A quantum dot of 14 unit cubes in three layers

Layer 1:
· A · ·
· B · ·
C D E ·

Layer 2:
· F · ·
· G H I
J K L M

Layer 3:
· · · ·
· · · ·
· · N ·

Layers are stacked along z, with x to the right and y up the page. Bound the lowest eigenvalue λ of the continuum −∇² in the union of A to N, with ψ = 0 on its surface. How is the kinetic energy shared between the directions?

Bounds, including the ranges in percent, are rounded outwards (lower ones down, upper ones up). Gaps and those ranges come from the printed bounds.

Enlarging the dot lowers λ, so the enclosing 4×3×3 box gives λ ≥ π²(1/16 + 1/9 + 1/9) ≥ 2.810. The ball of the same volume 14, with a radius just under 1.4952, lies lower too (Faber–Krahn), so λ ≥ π²/1.4952² ≥ 4.414. Along a wall-to-wall chord of length ℓ, the kinetic energy is at least π²/ℓ² per unit probability. Summed over the axis-parallel chords through a point, 1/ℓ² is 1/16 + 1/9 + 1/4 = 61/144 in K and L; 1/9 + 1/9 + 1/4 = 17/36 in D and G; 1/9 + 1/9 + 1 = 11/9 in E; 1/16 + 1/4 + 1 = 21/16 in J and M; 1/9 + 1/4 + 1 = 49/36 in A, B, C, F, H and I; 1/9 + 1 + 1 = 19/9 in N. So λ ≥ 61π²/144 ≥ 4.180.

A plane section, which costs at least its own lowest level (certified separately), can replace two of the chords. Each cube then pays for its section and for the chord normal to it.

normal | sections and their lower bounds | a cheapest cube | λ ≥
x | ABDFGK 3.56; EHLN 8.10; CJ, IM 12.33 | K: 3.56 + π²/16 | 4.17
y | CDEJKLMN 3.35; BGHI 9.35; AF 12.33 | D: 3.35 + π²/9 | 4.44
z | FGHIJKLM 3.40; ABCDE 8.00; N 19.73 | L: 3.40 + π²/9 | 4.49

The inscribed 1×3×2 box ABDFGK gives λ ≤ 49π²/36 ≤ 13.44. A better trial state mixes the normalized ground states of four boxes, each extended by zero: u₁ on ABDFGK (1×3×2, level 13.44), u₂ on CDEJKL (3×1×2, level 13.44), u₃ on GHIKLM (3×2×1, level 13.44) and u₄ on JKLM (4×1×1, level 20.36). Where they overlap, (∫uᵢuⱼ, ∫∇uᵢ·∇uⱼ) is (0.256, 1.20) for u₁u₂; (0.174, 0.812) for u₁u₃; (0.125, 0.520) for u₁u₄; (0.219, 1.11) for u₂u₃; (0.535, 6.92) for u₂u₄ and u₃u₄. These are rounded to the safe side, and ψ = 9u₁ + 10u₂ + 9u₃ − 2u₄ has ∫ψ² ≥ 334.528 and ∫|∇ψ|² ≤ 3605.424, so λ ≤ 10.78.

Hersch's method gives each shared face its own number p, and adds p∫ψ² over that face to the energy on one side and −p∫ψ² on the other, which changes nothing in total. Each cube then separates into intervals with these Robin coefficients at their ends (∞ at walls), and λ is at least the lowest cube's level. The table gives each interval's two coefficients and its ground state, with rounded constants and coordinates measured within the cube, and adds up the exact levels, each rounded down.

cube | x ends: ground state | y | z | level ≥
A | (∞, ∞): sin(πx) | (−1.6, ∞): sinh(1.43(1−y)) | (∞, −0.8): sin(0.759z) | 9.86 − 2.04 + 0.57 = 8.39
B | (∞, ∞): sin(πx) | (−1.2, 1.6): sinh(1.16(1−y) + 0.92) | (∞, −1): z | 9.86 − 1.36 = 8.50
C | (∞, −2): sinh(1.92x) | (∞, ∞): sin(πy) | (∞, −0.1): sin(1.50z) | −3.67 + 9.86 + 2.26 = 8.45
D | (2, 1.1): cos(1.54x − 0.92) | (∞, 1.2): sin(2.09y) | (∞, −0.4): sin(1.26z) | 2.36 + 4.37 + 1.59 = 8.32
E | (−1.1, ∞): sinh(0.553(1−x)) | (∞, ∞): sin(πy) | (∞, −1.4): sinh(1.14z) | −0.31 + 9.86 − 1.31 = 8.24
F | (∞, ∞): sin(πx) | (−2.3, ∞): sinh(2.25(1−y)) | (0.8, ∞): sin(1.96(1−z)) | 9.86 − 5.06 + 3.83 = 8.63
G | (∞, 1.1): sin(2.06x) | (−0.7, 2.3): sinh(0.0808(1−y) + 0.035) | (1, ∞): sin(2.03(1−z)) | 4.24 − 0.01 + 4.11 = 8.34
H | (−1.1, 1.5): sinh(1.05(1−x) + 0.87) | (−1.1, ∞): sinh(0.553(1−y)) | (∞, ∞): sin(πz) | −1.12 − 0.31 + 9.86 = 8.43
I | (−1.5, ∞): sinh(1.29(1−x)) | (−0.9, ∞): sin(0.542(1−y)) | (∞, ∞): sin(πz) | −1.66 + 0.29 + 9.86 = 8.49
J | (∞, −2.1): sinh(2.03x) | (∞, ∞): sin(πy) | (0.1, ∞): sin(1.63(1−z)) | −4.12 + 9.86 + 2.66 = 8.40
K | (2.1, 0.2): sin(1.21x + 0.52) | (∞, 0.7): sin(1.92y) | (0.4, ∞): sin(1.79(1−z)) | 1.46 + 3.68 + 3.20 = 8.34
L | (−0.2, 2.4): sin(0.982(1−x) + 0.39) | (∞, 1.1): sin(2.06y) | (1.4, 3.3): sin(1.76(1−z) + 0.49) | 0.96 + 4.24 + 3.08 = 8.28
M | (−2.4, ∞): sinh(2.36(1−x)) | (∞, 0.9): sin(1.99y) | (∞, ∞): sin(πz) | −5.56 + 3.97 + 9.86 = 8.27
N | (∞, ∞): sin(πx) | (∞, ∞): sin(πy) | (−3.3, ∞): sinh(3.29(1−z)) | 9.86 + 9.86 − 10.83 = 8.89

Hence λ ≥ 8.24, set by E, which beats the planes' 4.49. Subdividing tightens this. Each row below uses the optimal p on its grid for the lower bound, and Rayleigh–Ritz with piecewise triquadratic functions for the upper one. Graded parts grow as 1:3:5 from both ends.

parts per side | numbers p | functions | lower | upper | gap/upper | time
1 | 19 | 39 | 8.36 | 9.63 | 13% | 10 ms
2 equal | 244 | 567 | 8.59 | 9.41 | 8.7% | 50 ms
4 equal | 2320 | 5775 | 8.90 | 9.31 | 4.4% | 0.4 s
4 graded | 2320 | 5775 | 9.01 | 9.29 | 3.0% | 0.5 s
6 graded | 8244 | 20999 | 9.12 | 9.27 | 1.6% | 3.3 s

Let T be the ground state's kinetic energy along one axis. Multiplying that term by t is the same as dividing lengths along the axis by √t, and the new level is at most 9.27 + (t − 1)T.

axis | t | lower | upper | hence
x | 0.64 | 7.90 | 8.11 | T ≤ 3.81
x | 1.44 | 9.86 | 10.16 | T ≥ 1.34
y | 0.64 | 7.57 | 7.79 | T ≤ 4.73
y | 1.44 | 10.27 | 10.57 | T ≥ 2.27
z | 0.64 | 7.65 | 7.88 | T ≤ 4.50
z | 1.44 | 10.33 | 10.62 | T ≥ 2.40

With 9.12 ≤ λ ≤ 9.27, T is 14% to 42% of λ along x (the best trial state has 26.4%), 24% to 52% of λ along y (the best trial state has 37.5%) and 25% to 50% of λ along z (the best trial state has 36.1%).